Forces and potentials from energy bounds for ¹A₁, ³B₂ and ¹B₂ in Be₂H⁷⁺ (isosceles triangle with apex angle 45°, R = 0.8 bohr)

Two electrons move in the continuum around fixed nuclei: Be(1) and Be(2) are each a distance R from H, at an angle of 45°, where R = 0.8. In atomic units Ĥ = h₁ + h₂ + 1/r₁₂, with h = −∇²/2 − 4/r_Be(1) − 1/r_H − 4/r_Be(2). Energies omit the nuclear repulsion, 16/0.6123 + 2·4/0.8 ≈ 36.131. The point group is C2v, with Be(1) at (0, 0.31, −0.08), H at (0, 0, 0.66) and Be(2) at (0, −0.31, −0.08). In each of the sectors ¹A₁ (totally symmetric), ³B₂ (transforming like y) and ¹B₂, the levels are E₀ ≤ E₁ ≤ …, with each multiplet counted once. What does an enclosure of E₀ prove about the exact state?

Bounds are rounded outwards (lower ones and ρ down, upper ones up), and the factor 2λ + 2c − s is rounded up. Relative widths come from the printed numbers.

Certified lower bounds on the levels of h include −17.371 (1a₁), −12.236 (1b₂), −8.228 (2a₁), −4.901 (2b₂) and −4.511 (3b₂). Their sums bound the levels of Ĥ, as the repulsion is positive. Bazley's projection, 1/r₁₂ ≥ (Q r₁₂ Q)⁻¹ with Q spanned by the pairs of 39 orbitals, restores part of it:

sector | some low configurations without repulsion | Bazley's E₀ ≥ | Bazley's E₁ ≥
¹A₁ | (1a₁)² −34.742, 1a₁ 2a₁ −25.599, (1b₂)² −24.472 | −32.597 | −24.144
³B₂ | 1a₁ 1b₂ −29.607, 1a₁ 2b₂ −22.272, 1a₁ 3b₂ −21.882 | −28.181 | −21.433
¹B₂ | 1a₁ 1b₂ −29.607, 1a₁ 2b₂ −22.272, 1a₁ 3b₂ −21.882 | −27.227 | −21.370

A normalized ψ of K correlated Gaussians has λ = ⟨Ĥ⟩ and r = (Ĥ − λ)ψ. Even with half its kinetic energy, h is certified to stay above −26. So with T the electrons' kinetic energy and any s > 0, Ĥ + c ≥ (T + s)/2 for c = 52 + s/2. Given ρ ≤ E₁ and μ ≥ ⟨r|(Ĥ + c)⁻¹|r⟩, the weighted Temple inequality bounds λ − E₀ by ε = μ(ρ + c)/(ρ − λ). Where Bazley's bound on E₀ is closer, ε is the distance to that. The part χ of ψ orthogonal to the exact state lies above ρ and has ⟨χ|Ĥ − E₀|χ⟩ ≤ ε, so ‖χ‖² ≤ b = ε/(ρ − λ) and ⟨χ|T|χ⟩ ≤ τ = 2ε + (2λ + 2c − s)b. By hydrogen's inequality ⟨χ|1/r|χ⟩ ≤ ‖χ‖‖∇χ‖, its 1/r₁₂ is at most √(bτ), and its Σ1/r over both electrons twice that. For an operator A ≥ 0, √⟨A⟩ obeys the triangle inequality, so the exact mean lies between the two values (√⟨ψ|A|ψ⟩ ± √⟨χ|A|χ⟩)², once the larger is divided by 1 − b. Each step is rounded outwards, with μ covering the rounding of λ, and each ± has one more unit in its last digit for the rounding of the root before it.

¹A₁ has ρ = −24.144, s = 10 and c = 57. Some smaller bases give:

K | λ | μ | ε | b | τ | √(T in ψ) ± √τ | exact T
32 | −32.45941 | 0.00166 | 0.00656 | 0.000789 | 0.0440 | 3.988 ± 0.211 | [14.2, 17.7]
64 | −32.459960 | 0.000171 | 0.000676 | 8.13×10⁻⁵ | 0.00454 | 3.9877 ± 0.0675 | [15.3, 16.5]
128 | −32.4600145 | 1.63×10⁻⁵ | 0.0000645 | 7.76×10⁻⁶ | 0.000433 | 3.9877 ± 0.0210 | [15.73, 16.07]

At K = 256 (91 s), λ = −32.46001915 and μ = 2.43×10⁻⁶. Rounding up, ε = 0.00000961, b = 0.00000961/8.31601915 = 1.16×10⁻⁶, τ = 2·0.00000961 + 39.08·1.16×10⁻⁶ = 6.46×10⁻⁵ and √(bτ) = 8.66×10⁻⁶.

A | mean in ψ | its root ± √(bound in χ) | exact mean | relative width
T | 15.901603 | 3.98768 ± 0.00805 | [15.83, 15.97] | 0.88%
1/r₁₂ | 2.171900 | 1.47374 ± 0.00296 | [2.163, 2.181] | 0.83%
Σ1/r_Be(1) | 5.984480 | 2.44632 ± 0.00418 | [5.964, 6.005] | 0.69%
Σ1/r_H | 2.657681 | 1.63024 ± 0.00418 | [2.644, 2.672] | 1.1%

³B₂ has ρ = −21.433, s = 10 and c = 57. Some smaller bases give:

K | λ | μ | ε | b | τ | √(T in ψ) ± √τ | exact T
32 | −28.14887 | 0.00151 | 0.00800 | 0.00120 | 0.0733 | 4.511 ± 0.272 | [17.9, 23.0]
64 | −28.149374 | 0.000144 | 0.000763 | 0.000114 | 0.00697 | 4.5114 ± 0.0836 | [19.6, 21.2]
128 | −28.1494186 | 1.76×10⁻⁵ | 0.0000933 | 1.39×10⁻⁵ | 0.000850 | 4.5114 ± 0.0293 | [20.08, 20.62]

At K = 256 (87 s), λ = −28.1494236 and μ = 3.14×10⁻⁶. Rounding up, ε = 0.0000167, b = 0.0000167/6.7164236 = 2.49×10⁻⁶, τ = 2·0.0000167 + 47.71·2.49×10⁻⁶ = 0.000153 and √(bτ) = 1.96×10⁻⁵.

A | mean in ψ | its root ± √(bound in χ) | exact mean | relative width
T | 20.35301 | 4.5114 ± 0.0125 | [20.24, 20.47] | 1.1%
1/r₁₂ | 1.429889 | 1.19578 ± 0.00444 | [1.419, 1.441] | 1.5%
Σ1/r_Be(1) | 5.927417 | 2.43463 ± 0.00628 | [5.896, 5.959] | 1.1%
Σ1/r_H | 2.512986 | 1.58524 ± 0.00628 | [2.493, 2.533] | 1.6%

¹B₂ has ρ = −21.37, s = 10 and c = 57. Some smaller bases give:

K | λ | μ | ε | b | τ | √(T in ψ) ± √τ | exact T
32 | −26.9952 | 0.00274 | 0.0174 | 0.00310 | 0.190 | 4.325 ± 0.437 | [15.1, 22.8]
64 | −26.99628 | 0.000286 | 0.00182 | 0.000324 | 0.0199 | 4.325 ± 0.143 | [17.4, 20.0]
128 | −26.996378 | 3.78×10⁻⁵ | 0.000240 | 4.27×10⁻⁵ | 0.00262 | 4.3246 ± 0.0513 | [18.26, 19.15]

At K = 256 (82 s), λ = −26.9963894 and μ = 6.66×10⁻⁶. Rounding up, ε = 0.0000422, b = 0.0000422/5.6263894 = 7.51×10⁻⁶, τ = 2·0.0000422 + 50.01·7.51×10⁻⁶ = 0.000460 and √(bτ) = 5.88×10⁻⁵.

A | mean in ψ | its root ± √(bound in χ) | exact mean | relative width
T | 18.70197 | 4.3246 ± 0.0216 | [18.51, 18.89] | 2.0%
1/r₁₂ | 2.458310 | 1.56790 ± 0.00768 | [2.434, 2.483] | 2.0%
Σ1/r_Be(1) | 5.70497 | 2.3885 ± 0.0110 | [5.65, 5.76] | 1.9%
Σ1/r_H | 2.51689 | 1.5865 ± 0.0110 | [2.482, 2.553] | 2.8%

The total energy E is E₀ ∈ [λ − ε, λ] plus the centres' own [36.1312, 36.1313]. The virial theorem gives the force on a uniform stretch, −R dE/dR = E + ⟨T⟩:

state | E | E + ⟨T⟩ | dE/dR | the frame tends to
¹A₁ | [3.6711, 3.6713] | [19.5011, 19.6413] | [−24.56, −24.37] | expand
³B₂ | [7.9817, 7.9819] | [28.2217, 28.4519] | [−35.57, −35.27] | expand
¹B₂ | [9.1347, 9.1350] | [27.6447, 28.0250] | [−35.04, −34.55] | expand

The exact means are ordered (with overlapping ones in braces) as follows.
T: ¹A₁ < ¹B₂ < ³B₂
1/r₁₂: ³B₂ < ¹A₁ < ¹B₂
Σ1/r_Be(1): ¹B₂ < ³B₂ < ¹A₁
Σ1/r_H: {¹B₂, ³B₂} < ¹A₁